The Neumann gap of a polyomino of 25 squares

· · A · · · · ·
· · B C · · · ·
D E F G H I J ·
· K L M N O P Q
R S T · U · · V
W X Y · · · · ·

With ∂ψ/∂n = 0 on the boundary of these 25 unit squares, the continuum −∇² has λ₁ = 0. Bound λ₂. Refine the bounds with high-order elements.

Bounds are rounded outwards (lower ones down, upper ones up). Widths come from the printed bounds.

Let m be the mean of ψ on a square. Over adjacent pairs, Σ(m − m′)² ≤ ∫|∇ψ|², and the variance within the squares is at most ∫|∇ψ|²/π². Adding the variances between and within them gives 1/λ₂ ≤ 1/a + 1/π², where a is the gap of the squares' graph Laplacian.

Dropping CG, EK, GM, HN, IO, JP, ST, WX and XY leaves a tree. Join every pair of squares by its path. By Cauchy–Schwarz, 25/a is at most the largest total length of the paths through one link.

link | smaller side | sizes | each side's summed distances to it | total length
FL | ABCDEFGHIJ | 10, 15 | 18, 40 | 10×15 + 15×18 + 10×40 = 820
LM | MNOPQUV | 7, 18 | 17, 44 | 7×18 + 18×17 + 7×44 = 740
MN | NOPQUV | 6, 19 | 11, 62 | 6×19 + 19×11 + 6×62 = 695
NO | OPQV | 4, 21 | 6, 82 | 4×21 + 21×6 + 4×82 = 538
KL | KRSWX | 5, 20 | 8, 55 | 5×20 + 20×8 + 5×55 = 535
KS | RSWX | 4, 21 | 4, 75 | 4×21 + 21×4 + 4×75 = 468
FG | GHIJ | 4, 21 | 6, 63 | 4×21 + 21×6 + 4×63 = 462
OP | PQV | 3, 22 | 3, 103 | 3×22 + 22×3 + 3×103 = 441
GH | HIJ | 3, 22 | 3, 84 | 3×22 + 22×3 + 3×84 = 384
PQ | QV | 2, 23 | 1, 125 | 2×23 + 23×1 + 2×125 = 319
BF | ABC | 3, 22 | 2, 68 | 3×22 + 22×2 + 3×68 = 314
HI | IJ | 2, 23 | 1, 106 | 2×23 + 23×1 + 2×106 = 281
RS | RW | 2, 23 | 1, 97 | 2×23 + 23×1 + 2×97 = 263
EF | DE | 2, 23 | 1, 70 | 2×23 + 23×1 + 2×70 = 209
LT | TY | 2, 23 | 1, 65 | 2×23 + 23×1 + 2×65 = 199
QV | V | 1, 24 | 0, 148 | 24 + 148 = 172
IJ | J | 1, 24 | 0, 129 | 24 + 129 = 153
RW | W | 1, 24 | 0, 120 | 24 + 120 = 144
SX | X | 1, 24 | 0, 99 | 24 + 99 = 123
DE | D | 1, 24 | 0, 93 | 24 + 93 = 117
AB | A | 1, 24 | 0, 91 | 24 + 91 = 115
BC | C | 1, 24 | 0, 91 | 24 + 91 = 115
NU | U | 1, 24 | 0, 91 | 24 + 91 = 115
TY | Y | 1, 24 | 0, 88 | 24 + 88 = 112

So a ≥ 5/164 and λ₂ ≥ 0.0303. The full Laplacian has the diagonal (1, 3, 2, 1, 3, 4, 4, 3, 3, 2, 3, 4, 3, 4, 3, 3, 2, 2, 4, 3, 1, 1, 2, 3, 2). With 0.103 taken off it, the pivots are 0.897, 1.78, 1.34, 0.897, 1.78, 2.54, 2.35, 2.47, 2.49, 1.50, 2.16, 2.55, 1.62, 2.36, 1.65, 1.08, 0.974, 1.90, 2.40, 0.724, −1.82, 0.408, 1.25, 1.24, 0.014. Only U's is negative, so a > 0.103 and λ₂ ≥ 0.101. From above, try a bilinear ψ with these corner values:

  ·   ·  −3  −3   ·   ·   ·   ·   ·
  ·   ·  −3  −3  −2   ·   ·   ·   ·
−10  −9  −5  −2   2  10  15  17   ·
−10  −9  −7  −3   3  10  15  19  22
−15 −12 −10  −6   5   9  16  22  23
−15 −14 −13 −12   8   7   ·  24  24
−15 −15 −14 −14   ·   ·   ·   ·   ·

Summed from A to Y, ∫|∇ψ|² = (0 + 24 + 84 + 6 + 64 + 88 + 154 + 340 + 150 + 64 + 78 + 150 + 460 + 192 + 220 + 178 + 52 + 34 + 52 + 168 + 40 + 16 + 4 + 12 + 16)/6 = 441, ∫ψ² = (324 + 390 + 96 + 3252 + 2056 + 694 + 76 + 1576 + 5700 + 9832 + 3288 + 1596 + 226 + 1734 + 5734 + 11752 + 16666 + 7072 + 5428 + 3864 + 1906 + 19468 + 7834 + 7062 + 6328)/36 = 20659/6 and ∫ψ = 1. Without its mean, ψ gives λ₂ ≤ 0.129. On triangles of diameter h, Crouzeix–Raviart elements with Liu's correction, and conforming linear ones, give these lower and upper bounds:

h | edges | lower | upper | width/upper | time
1 | 167 | 0.108 | 0.129 | 16% | 20 ms
1/2 | 634 | 0.1142 | 0.1221 | 6.5% | 30 ms
1/4 | 2468 | 0.1165 | 0.1196 | 2.6% | 60 ms
1/8 | 9736 | 0.1174 | 0.1187 | 1.1% | 0.4 s (also bounding λ₃ to λ₆)

The finest mesh also proves λ₃ ≥ ρ = 0.29. For a normalized trial state u of energy Λ < ρ and a field σ with div σ = −Λu and σ·n = 0 on the walls, let η² = ∫|σ − ∇u|². Lehmann–Goerisch gives 1/λ₂ ≤ 1/Λ + ρη²/(Λ²(ρ − Λ)).

degree | triangles | η² | lower | upper Λ | width/upper | time
2 | 100 | 0.0024 | 0.1157 | 0.11975 | 3.4% | 20 ms
3 | 340, graded | 3.12×10⁻⁵ | 0.118002 | 0.11805549 | 0.045% | 50 ms
4 | 580, graded | 8.6×10⁻⁷ | 0.1180322 | 0.1180337 | 0.0013% | 0.1 s